Order of two Bloch levels at k = (1, 0, 0) in a body-centred orthorhombic lattice with space group I222

A particle in the infinite continuum has H = −∇² + V, with

V = 0.4 C₁ + 0.4 C₂ + 0.6 C₃
C₁ = cos x cos y
C₂ = cos y cos z
C₃ = sin 2x sin y sin z

The coordinates are the phases bᵢ·r of the conventional cell's reciprocal basis, so ∇² = ∂x² + 1.5∂y² + 2∂z², with energies in units of ħ²b₁²/2m. Reciprocal vectors G = (h, j, l) have integer entries with h + j + l even, and |G|² = h² + 1.5j² + 2l².

At Bloch vector k = (1, 0, 0), sector A is odd under (x, y, z) → (−x, −y, z) and (−x, y, −z). Sector B is even under (−x, −y, z) and (−x, y, −z). Bound their lowest levels, E_A and E_B, and Δ = E_B − E_A.

Bounds and percentage ranges are rounded outwards (lower limits down, upper ones up). Percentages and bounds on Δ come from the printed numbers.

Term by term V ≥ −(0.4×1 + 0.4×1 + 0.6×1) = −1.4, and subdividing the cell proves V ≥ v = −0.801.

Sector A has symmetrized waves of kinetic energy 1, 4.5, 4.5, …, of which twelve are needed.

function | kinetic energy t | mean square
f₁ = sin x | 1 | 1/2
f₂ = cos x sin y sin z | 4.5 | 1/8
f₃ = sin x cos y cos z | 4.5 | 1/8
f₄ = sin 2x cos y | 5.5 | 1/4
f₅ = sin 2x cos z | 6 | 1/4
f₆ = sin x cos 2y | 7 | 1/4
f₇ = sin x cos 2z | 9 | 1/4
f₈ = sin 2x cos 2y cos z | 12 | 1/8
f₉ = cos 3x sin y sin z | 12.5 | 1/8
f₁₀ = cos x sin 2y sin 2z | 15 | 1/8
f₁₁ = sin x cos 2y cos 2z | 15 | 1/8
f₁₂ = cos 3x sin 2y sin 2z | 23 | 1/8

C₁f₁ = (1/2) f₄
C₂f₁ = f₃
C₃f₁ = (1/2) f₂ − (1/2) f₉
Vf₁ = 0.3 f₂ + 0.4 f₃ + 0.2 f₄ − 0.3 f₉
C₁f₃ = (1/4) f₅ + (1/4) f₈
C₂f₃ = (1/4) f₁ + (1/4) f₆ + (1/4) f₇ + (1/4) f₁₁
C₃f₃ = (1/8) f₁₀ − (1/8) f₁₂
Vf₃ = 0.1 f₁ + 0.1 f₅ + 0.1 f₆ + 0.1 f₇ + 0.1 f₈ + 0.075 f₁₀ + 0.1 f₁₁ − 0.075 f₁₂

So f₁ has energy θ = 1, and squared couplings (after normalization) w₂ = 0.3²/4 = 0.0225, w₃ = 0.4²/4 = 0.04, w₄ = 0.2²/2 = 0.02 and w₉ = 0.3²/4 = 0.0225. Orthogonal to f₁ and f₃, H ≥ t + v ≥ 4.5 − 0.801 = 3.699. So E = 0.9728 is a lower bound if the Schur complement of H − E on f₁ and f₃ is nonnegative. Each other function lowers that by at most the product of its couplings over t + v − E, which leaves 1/2 × [[a, b], [b, c]], with
a = 0.0272 − 0.0225/2.7262 − 0.02/3.7262 − 0.0225/10.7262 ≥ 0.01148
c = 0.8818 − 0.005/4.2262 − 0.005/5.2262 − 0.005/7.2262 − 0.0025/10.2262 − (1/256)/13.2262 − (9/6400)/21.2262 ≥ 0.87836
b = 0.1
As a > 0 and ac ≥ b², E_A ≥ 0.9728. From above, f₁ + u f₃ has energy (1 + 0.2 u + 1.125 u²)/(1 + 0.25 u²), and u = −0.11 gives E_A ≤ 0.9887.

Sector B starts at t = 1, 1.5, 2, …, of which ten are needed.

function | t | mean square
g₁ = cos x | 1 | 1/2
g₂ = cos y | 1.5 | 1/2
g₃ = cos z | 2 | 1/2
g₄ = cos x cos y cos z | 4.5 | 1/8
g₅ = sin x sin y sin z | 4.5 | 1/8
g₆ = cos 2x cos y | 5.5 | 1/4
g₇ = cos x cos 2y | 7 | 1/4
g₈ = cos 2y cos z | 8 | 1/4
g₉ = sin 2x sin 2y sin z | 12 | 1/8
g₁₀ = sin 3x sin y sin z | 12.5 | 1/8

C₁g₁ = (1/2) g₂ + (1/2) g₆
C₂g₁ = g₄
C₃g₁ = (1/2) g₅ + (1/2) g₁₀
Vg₁ = 0.2 g₂ + 0.4 g₄ + 0.3 g₅ + 0.2 g₆ + 0.3 g₁₀
C₁g₂ = (1/2) g₁ + (1/2) g₇
C₂g₂ = (1/2) g₃ + (1/2) g₈
C₃g₂ = (1/2) g₉
Vg₂ = 0.2 g₁ + 0.2 g₃ + 0.2 g₇ + 0.2 g₈ + 0.3 g₉

Here θ = 1, and w₂ = 0.2² = 0.04, w₄ = 0.4²/4 = 0.04, w₅ = 0.3²/4 = 0.0225, w₆ = 0.2²/2 = 0.02 and w₁₀ = 0.3²/4 = 0.0225. Keeping g₁ and g₂, with E = 0.886 below 2 − 0.801:
a = 0.114 − 0.0625/2.813 − 0.02/3.813 − 0.0225/10.813 ≥ 0.0844
c = 0.614 − 0.04/0.313 − 0.02/5.313 − 0.02/6.313 − 0.0225/10.313 ≥ 0.477
b = 0.2
As a > 0 and ac ≥ b², E_B ≥ 0.886. From above, g₁ + u g₂ has energy (1 + 0.4 u + 1.5 u²)/(1 + u²), and u = −0.35 gives E_B ≤ 0.930.

So far −0.1027 ≤ Δ ≤ −0.0428, which already puts B lower. Now let P project on a sector's n functions of least kinetic energy, listed above or not. Ritz's upper bound ignores the rest. Schur's lower bound keeps the couplings to them, but lowers V to −0.801 among them. Aronszajn's lowers W = V + 0.801 ≥ 0 to WP(PWP)⁻¹PW, and also bounds the second level, which Temple's inequality needs.

sector | n | Ritz (upper) | Schur | Aronszajn | Temple | (upper − best lower)/splitting | time
A | 1 | 1.000 | 0.969 | 0.970 | 0.961 | 41% | 4 ms
A | 3 | 0.9823 | 0.9747 | 0.9748 | 0.9699 | 10% | 4 ms
A | 7 | 0.9778 | 0.9756 | 0.9756 | 0.9712 | 3.0% | 5 ms
A | 16 | 0.975806 | 0.975787 | 0.975787 | 0.975729 | 0.026% | 5 ms
A | 36 | 0.97578886 | 0.97578852 | 0.97578852 | 0.97578631 | 0.00046% | 8 ms
B | 1 | 1.00 | 0.59 | 0.63 | −0.80 | 502% | 4 ms
B | 3 | 0.926 | 0.896 | 0.898 | 0.740 | 38% | 4 ms
B | 7 | 0.9050 | 0.9017 | 0.9017 | 0.8548 | 4.5% | 4 ms
B | 16 | 0.902045 | 0.902014 | 0.902014 | 0.901330 | 0.042% | 5 ms
B | 38 | 0.90201609 | 0.90201560 | 0.90201561 | 0.90199501 | 0.00065% | 9 ms

Hence −0.07377325 ≤ Δ ≤ −0.07377243, and B is lower. Among all the levels at this k (uncertified), E_A is band 2 and E_B is band 1.

First-order perturbation theory gives Δ = 0, missing the splitting. Second order gives 1 − 0.0625/3.5 − 0.02/4.5 − 0.0225/11.5 ≈ 0.975742 for A, which is provably too low, by 0.063% to 0.064% of |Δ|. For B it gives 1 − 0.04/0.5 − 0.0625/3.5 − 0.02/4.5 − 0.0225/11.5 ≈ 0.895742, which is provably too low, by about 8.5% of |Δ|.

Against E_A ≈ 0.975789, at n = 7 the Ritz value, 0.977769, is 0.001980 too high and the Schur bound, 0.975641, is 0.000148 too low. The omitted part of the state has mean kinetic energy 12 and mean potential −0.01 (uncertified), where the bound assumes −0.801. Giving every omitted function the least of their kinetic energies, 9, makes the Schur bound 0.974612, which multiplies its error by 8.0. Using the floor −1.4 instead makes the Schur bound 0.975514, which multiplies its error by 1.9.